Gap of a frustration-free condensate with 3 modes

N bosons with annihilators a, b, c have the Hamiltonian H/N, where H = B₁†B₁ + B₂†B₂ + B₃†B₃ + B₄†B₄ and
B₁ = a² − ab
B₂ = a² − bc
B₃ = a² − c²
B₄ = ab − b²
Bound the least nonzero level Δ as N → ∞.

All bounds are rounded outwards (lower ones down, upper ones up). The percentage width comes from the printed bounds.

H is a sum of positive terms hᵢⱼ, one for each pair of particles. On monomials in the creation operators it acts by differentiation, and is an integer matrix. Two particles: H = [[6,−1,0,−1,−2], [−2,2,−2,0,0], [0,−1,2,0,0], [−2,0,0,1,0], [−2,0,0,0,2]] on a²,ab,b²,bc,c²; and H = 0 on any other pair. So a pair term has norm at most 7.441.

Upper bounds. A condensate φ on which every B vanishes has zero energy. Move one boson to an eigenvector of the weighted sum of ∇B∇Bᵀ/|φ|². That state is an eigenstate of H/N up to an error of order 1/√N, so each nonzero eigenvalue x is at least Δ. For example, by amplitudes a:b:c,
1:1:1 has [[10,−4,−6], [−4,3,1], [−6,1,5]]/3, x(3x² − 18x + 14) = 0, so Δ ≤ (9 − √39)/3 ≤ 0.91834.

Lower bounds. H² sums products of pair terms that coincide (≥ 0), share one particle (T) or are disjoint (R ≥ 0). If T + tR ≥ κH for n particles and some fixed t, averaging over the n-subsets of N particles gives T + tR(n − 3)/(N − 3) ≥ κH(N − 2)/(n − 2). For large N the left side is at most H², so Δ ≥ κ/(n − 2). For n = 3, κ is the least generalized eigenvalue away from the zero mode. On the class of connected states on which H acts:
a³,a²b,a²c,ab²,abc,ac²,b³,b²c,bc²,c³: H = [[18,−2,0,0,−1,−2,0,0,0,0], [−6,10,0,−4,0,0,0,−2,−2,0], [0,0,6,0,−1,0,0,0,−2,−6], [0,−4,0,6,0,0,−6,0,0,0], [−6,0,−2,0,3,0,0,−2,0,0], [−6,0,0,0,0,2,0,0,0,0], [0,0,0,−2,0,0,6,0,0,0], [0,−2,0,0,−1,0,0,4,0,0], [0,−2,−2,0,0,0,0,0,4,0], [0,0,−2,0,0,0,0,0,0,6]], T = [[222,−40,2,6,−14,−24,0,6,4,0], [−120,76,4,−40,6,8,18,−14,−12,0], [6,4,10,0,−1,0,0,0,−6,−24], [18,−40,0,42,0,0,−48,4,4,0], [−84,12,−2,0,8,8,0,−6,0,0], [−72,8,0,0,4,8,0,0,0,0], [0,6,0,−16,0,0,30,0,0,0], [18,−14,0,4,−3,0,0,10,0,0], [12,−12,−6,4,0,0,0,0,10,0], [0,0,−8,0,0,0,0,0,0,24]], (κ − 4)(32κ⁸ − 904κ⁷ + 8701κ⁶ − 34408κ⁵ + 46623κ⁴ + 28226κ³ − 102362κ² + 46756κ + 288) = 0, κ = −1.279
That proves nothing.

Lower bounds on Δ as n grows. Knabe's version uses only the n-particle gap ε and the pair term's norm, and the other columns are κ/(n − 2):
n | largest matrix | gap ε of H ≥ | Knabe (ε − 7.441)/(n − 2) | t = 0 | t = 1 | t = 100 | seconds
3 | 10 | 1.351 | none | fails (≈ −1.3) | fails (≈ −1.3) | fails (≈ −1.3) | 0.01
4 | 15 | 2.58 | none | fails (≈ −0.23) | 0.388 | 0.872 | 0.02
5 | 21 | 3.533 | none | 0.290 | 0.655 | 0.9084 | 0.02
7 | 36 | 5.39 | none | 0.677 | 0.777 | 0.9136 | 0.02
10 | 66 | 8.155 | 0.0892 | 0.769 | 0.835 | 0.9156 | 0.04
15 | 136 | 12.75 | 0.408 | 0.826 | 0.869 | 0.9168 | 0.08
25 | 351 | 21.94 | 0.630 | 0.864 | 0.891 | 0.91749 | 0.6

So 0.91749 ≤ Δ ≤ 0.91834, a width of 0.093% of the upper bound. A worst state (uncertified) at n = 25, t = 100 has mean composition 32:34:34%, against 33:33:33% (100% in all before rounding) for the best condensate above.